Sharing the kinetic energy among the terms of the potential ln r + r² in four dimensions

In the continuum in four dimensions, H = −∇² + V(r) (ħ = 1, mass ½), with V(r) = ln r + r². Bound the lowest level E for ℓ = 0, ℓ = 2 and ℓ = 4 by splitting H into two one-term problems. Errors, in brackets, are relative to the kinetic energy.

Bounds are rounded outwards (lower ones down, upper ones up), and the scaled levels ε are rounded down. Errors come from the printed numbers.

Give each term a share x of T = −∇². The lowest level of a sum is at least the sum of the lowest levels, which by scaling are [ε − ½ ln(1/x)] for ln r and √x ε for r². Each ε is the level for coefficients of unit size. It depends on λ, where the centrifugal term is (λ² − ¼)/r². For r², ε = 2 + 2λ. Validated node counts bound ε from below in the other cases. The best shares make ⟨T⟩ equal in the pieces' own ground states. Next, λ²/r² can have its own shares y, so that a piece's kinetic part is proportional to x(−d²/dr² − 1/(4r²)) + yλ²/r², and its own λ is λ√(y/x). The best y make the pieces agree on ⟨1/r²⟩ too. Moments are uncertified, as is a piece's slack, which is its energy in the true state minus its lowest level. Errors are measured from the middle of the true level's interval.

For ℓ = 0, λ = 1, and the true level has 4.176896 < E < 4.176897, ⟨T⟩ ≈ 2.27 and ⟨1/r²⟩ ≈ 1.17. With ε = 1.38618 and 4, equal shares give 1.040 + 2.828, or E ≥ 3.86 (14%), and ⟨T⟩ ≈ 1.00 and 2.83. Shares 0.221 and 0.779 give 0.6314 + 3.5304, or E ≥ 4.161 (0.70%), with ⟨T⟩ ≈ 2.26 and 2.27, and ⟨1/r²⟩ ≈ 1.31 and 1.13. With both kinds of share:
term | x | y | own λ | ε | level | ⟨1/r²⟩ | share of slack
ln r | 0.16 | 0.275 | 1.3110 | 1.55218 | 0.63589 | 1.17 | 83%
r² | 0.84 | 0.725 | 0.92903 | 3.85805 | 3.53596 | 1.17 | 17%
This sums to E ≥ 4.1718 (0.22%), so y removes 68% of the error. The radial function exp(−½(r/b)²) has ⟨H⟩ ≈ 2/b² + 0.211392 + ln b + 2b². At b = 0.94 that is 2.26347 + 0.14952 + 1.76720, so E ≤ 4.1802 (0.15%). The radial function exp(−½(r/b)^1.9) has ⟨H⟩ ≈ 1.807005/b² + 0.2571184 + ln b + 2.215935b². At b = 0.893 that is 2.265982 + 0.143950 + 1.767095, so E ≤ 4.17703 (0.0059%).

For ℓ = 2, λ = 3, and the true level has 8.611532 < E < 8.611533, ⟨T⟩ ≈ 4.26 and ⟨1/r²⟩ ≈ 0.358. With ε = 2.15784 and 8, equal shares give 1.811 + 5.657, or E ≥ 7.46 (27%), and ⟨T⟩ ≈ 1.00 and 5.66. Shares 0.117 and 0.883 give 1.085049 + 7.517446, or E ≥ 8.6024 (0.21%), with ⟨T⟩ ≈ 4.27 and 4.26, and ⟨1/r²⟩ ≈ 0.383 and 0.355. With both kinds of share:
term | x | y | own λ | ε | level | ⟨1/r²⟩
ln r | 0.072 | 0.132 | 4.0620 | 2.40935 | 1.09381 | 0.358
r² | 0.928 | 0.868 | 2.9014 | 7.80279 | 7.51664 | 0.358
This sums to E ≥ 8.6104 (0.027%), so y removes 88% of the error. The radial function r² exp(−½(r/b)^1.9) has ⟨H⟩ ≈ 3.503031/b² + 0.691665 + ln b + 4.57015b². At b = 0.907 that is 4.258233 + 0.594052 + 3.759629, so E ≤ 8.61192 (0.0091%).

For ℓ = 4, λ = 5, and the true level has 12.842229 < E < 12.842230, ⟨T⟩ ≈ 6.26 and ⟨1/r²⟩ ≈ 0.209. With ε = 2.58871 and 12, equal shares give 2.242 + 8.485, or E ≥ 10.72 (34%), and ⟨T⟩ ≈ 1.00 and 8.49. Shares 0.0799 and 0.9201 give 1.32522 + 11.51062, or E ≥ 12.8358 (0.10%), with ⟨T⟩ ≈ 6.26 and 6.26, and ⟨1/r²⟩ ≈ 0.219 and 0.209. With both kinds of share:
term | x | y | own λ | ε | level | ⟨1/r²⟩
ln r | 0.046 | 0.0866 | 6.8604 | 2.87068 | 1.331123 | 0.209
r² | 0.954 | 0.9134 | 4.8924 | 11.7848 | 11.510559 | 0.209
This sums to E ≥ 12.84168 (0.0088%), so y removes 91% of the error. The radial function r⁴ exp(−½(r/b)²) has ⟨H⟩ ≈ 6/b² + 0.853059 + ln b + 6b². At b = 0.979 that is 6.260166 + 0.831835 + 5.750646, so E ≤ 12.84265 (0.0067%).